Order of two Bloch levels at k = (0, 0, 1) in a body-centred tetragonal lattice with space group I4cm

A particle in the infinite continuum has H = −∇² + V, with

V = 0.8 C₁ + 0.8 C₂ − C₃
C₁ = cos 2z
C₂ = sin 2z
C₃ = sin 2x sin y sin z − sin x sin 2y sin z

The coordinates are the phases bᵢ·r of the conventional cell's reciprocal basis, so ∇² = ∂x² + ∂y² + 0.75∂z², with energies in units of ħ²b₁²/2m. Reciprocal vectors G = (h, j, l) have integer entries with h + j + l even, and |G|² = h² + j² + 0.75l².

At Bloch vector k = (0, 0, 1), sector A is even under (x, y, z) → (−x, y, z + π) and (−y, −x, z + π). Sector B is even under (x, −y, z + π), and odd under (−x, y, z + π). Bound their lowest levels, E_A and E_B, and Δ = E_B − E_A.

Bounds are rounded outwards (lower ones down, upper ones up). Percentages, and bounds on Δ for this V, come from the printed numbers.

Term by term V ≥ −(0.8×1 + 0.8×1 + 1×2) = −3.6, and subdividing the cell proves V ≥ v = −2.59.

Sector A has symmetrized waves of kinetic energy 1, 4, 4, …, of which seven are needed.

function | kinetic energy t | mean square
f₁ = cos x + cos y | 1 | 1
f₂ = cos x cos 2z + cos y cos 2z | 4 | 1/2
f₃ = cos x sin 2z + cos y sin 2z | 4 | 1/2
f₄ = sin 3x sin y sin z − sin x sin 3y sin z | 10.75 | 1/4
f₅ = cos x cos 4z + cos y cos 4z | 13 | 1/2
f₆ = cos x sin 4z + cos y sin 4z | 13 | 1/2
f₇ = sin 3x sin y sin 3z − sin x sin 3y sin 3z | 16.75 | 1/4

C₁f₁ = f₂
C₂f₁ = f₃
C₃f₁ = (1/2) f₄
Vf₁ = 0.8 f₂ + 0.8 f₃ − 0.5 f₄
C₁f₂ = (1/2) f₁ + (1/2) f₅
C₂f₂ = (1/2) f₆
C₃f₂ = −(1/4) f₄ + (1/4) f₇
Vf₂ = 0.4 f₁ + 0.25 f₄ + 0.4 f₅ + 0.4 f₆ − 0.25 f₇

So f₁ has energy θ = 1, and squared couplings (after normalization) w₂ = 0.8²/2 = 0.32, w₃ = 0.8²/2 = 0.32 and w₄ = 0.5²/4 = 0.0625. Orthogonal to f₁ and f₂, H ≥ t + v ≥ 4 − 2.59 = 1.41. So E = 0.532 is a lower bound if the Schur complement of H − E on f₁ and f₂ is nonnegative. Each other function lowers that by at most the product of its couplings over t + v − E, which leaves [[a, b], [b, c]], with
a = 0.468 − 0.32/0.878 − 0.0625/7.628 ≥ 0.0953
c = 1.734 − 0.015625/7.628 − 0.16/9.878 − 0.015625/13.628 ≥ 1.7146
|b| = |0.4 + 0.03125/7.628| ≤ 0.4041
As a > 0 and ac ≥ b², E_A ≥ 0.532. From above, f₁ + u f₂ has energy (1 + 0.8 u + 2 u²)/(1 + 0.5 u²), and u = −0.26 gives E_A ≤ 0.897.

Sector B starts at t = 1, 2.75, 2.75, …, of which 17 are needed.

function | t | mean square
g₁ = sin x | 1 | 1/2
g₂ = cos x sin y sin z | 2.75 | 1/8
g₃ = cos x sin y cos z | 2.75 | 1/8
g₄ = sin x sin 2z | 4 | 1/4
g₅ = sin x cos 2z | 4 | 1/4
g₆ = sin 2y sin z | 4.75 | 1/4
g₇ = sin 2y cos z | 4.75 | 1/4
g₈ = cos 2x sin 2y sin z | 8.75 | 1/8
g₉ = cos 2x sin 2y cos z | 8.75 | 1/8
g₁₀ = cos x sin y cos 3z | 8.75 | 1/8
g₁₁ = cos 3x sin y sin z | 10.75 | 1/8
g₁₂ = cos 3x sin y cos z | 10.75 | 1/8
g₁₃ = sin 2y cos 3z | 10.75 | 1/4
g₁₄ = sin x sin 4z | 13 | 1/4
g₁₅ = sin x cos 4z | 13 | 1/4
g₁₆ = cos 2x sin 2y cos 3z | 14.75 | 1/8
g₁₇ = cos 3x sin y cos 3z | 16.75 | 1/8

C₁g₁ = g₅
C₂g₁ = g₄
C₃g₁ = (1/2) g₂ − (1/2) g₆ + (1/2) g₈ − (1/2) g₁₁
Vg₁ = −0.5 g₂ + 0.8 g₄ + 0.8 g₅ + 0.5 g₆ − 0.5 g₈ + 0.5 g₁₁
C₁g₄ = (1/2) g₁₄
C₂g₄ = (1/2) g₁ − (1/2) g₁₅
C₃g₄ = (1/4) g₃ − (1/4) g₇ + (1/4) g₉ − (1/4) g₁₀ − (1/4) g₁₂ + (1/4) g₁₃ − (1/4) g₁₆ + (1/4) g₁₇
Vg₄ = 0.4 g₁ − 0.25 g₃ + 0.25 g₇ − 0.25 g₉ + 0.25 g₁₀ + 0.25 g₁₂ − 0.25 g₁₃ + 0.4 g₁₄ − 0.4 g₁₅ + 0.25 g₁₆ − 0.25 g₁₇

Here θ = 1, and w₂ = 0.5²/4 = 0.0625, w₄ = 0.8²/2 = 0.32, w₅ = 0.8²/2 = 0.32, w₆ = 0.5²/2 = 0.125, w₈ = 0.5²/4 = 0.0625 and w₁₁ = 0.5²/4 = 0.0625. Keeping g₁ and g₄, with E = 0.046 below 2.75 − 2.59:
a = 0.954 − 0.0625/0.114 − 0.32/1.364 − 0.125/2.114 − 0.0625/6.114 − 0.0625/8.114 ≥ 0.094
c = 1.977 − 0.015625/0.114 − 0.03125/2.114 − 0.03125/6.114 − 0.046875/8.114 − 0.16/10.364 − 0.015625/12.114 − 0.015625/14.114 ≥ 1.7964
b = 0.4
As a > 0 and ac ≥ b², E_B ≥ 0.046. From above, g₁ + u g₄ has energy (1 + 0.8 u + 2 u²)/(1 + 0.5 u²), and u = −0.26 gives E_B ≤ 0.897.

So far −0.851 ≤ Δ ≤ 0.365, which leaves the order open. Now let P project on a sector's n functions of least kinetic energy, listed above or not. Ritz's upper bound ignores the rest. Schur's lower bound keeps the couplings to them, but lowers V to −2.59 among them. Aronszajn's lowers W = V + 2.59 ≥ 0 to WP(PWP)⁻¹PW, and also bounds the second level, which Temple's inequality needs.

sector | n | Ritz (upper) | Schur | Aronszajn | Temple | (upper − best lower)/splitting | time
A | 1 | 1.00 | 0.37 | 0.46 | −0.72 | 494% | 4 ms
A | 3 | 0.801 | 0.787 | 0.787 | 0.740 | 13% | 4 ms
A | 7 | 0.801 | 0.787 | 0.787 | 0.769 | 13% | 4 ms
A | 16 | 0.79044 | 0.79014 | 0.79015 | 0.78917 | 0.27% | 5 ms
A | 41 | 0.7901925 | 0.7901900 | 0.7901900 | 0.7901725 | 0.0023% | 9 ms
A | 92 | 0.79019020 | 0.79019019 | 0.79019019 | 0.79019018 | 9.2×10⁻⁶% | 21 ms
B | 1 | 1.00 | 0.01 | 0.08 | no bound | 842% | 4 ms
B | 3 | 0.96 | 0.27 | 0.38 | −1.11 | 531% | 4 ms
B | 7 | 0.708 | 0.671 | 0.673 | 0.539 | 32% | 5 ms
B | 17 | 0.694 | 0.677 | 0.678 | 0.603 | 15% | 6 ms
B | 42 | 0.68114 | 0.68094 | 0.68094 | 0.67899 | 0.18% | 10 ms
B | 93 | 0.6809665 | 0.6809628 | 0.6809629 | 0.6808998 | 0.0033% | 28 ms
B | 206 | 0.68096313 | 0.68096311 | 0.68096311 | 0.68096302 | 1.8×10⁻⁵% | 0.1 s

Hence −0.10922709 ≤ Δ ≤ −0.10922706, and B is lower. Among all the levels at this k (uncertified), E_A is band 5 and E_B is shared by bands 3 and 4.

First-order perturbation theory gives Δ = 0, missing the splitting. Second order gives 1 − 0.64/3 − 0.0625/9.75 ≈ 0.7803 for A, which is provably too low, by about 9.1% of |Δ|. For B it gives 1 − 0.0625/1.75 − 0.64/3 − 0.125/3.75 − 0.0625/7.75 − 0.0625/9.75 ≈ 0.7031, which is provably too high, by about 20% of |Δ|.

By Hellmann–Feynman, ⟨C⟩ is a level's slope in that term's amplitude. Every term has mean 0 in f₁ and g₁. The means in the converged states are uncertified, and the last column is proved.

term | mean in state A | in state B | Δ without the term
C₁ | −0.24 | −0.28 | [−0.0797, −0.0796]
C₂ | −0.24 | −0.24 | [−0.109, −0.108]
C₃ | 0.02 | 0.23 | [−0.000001, 0.000001]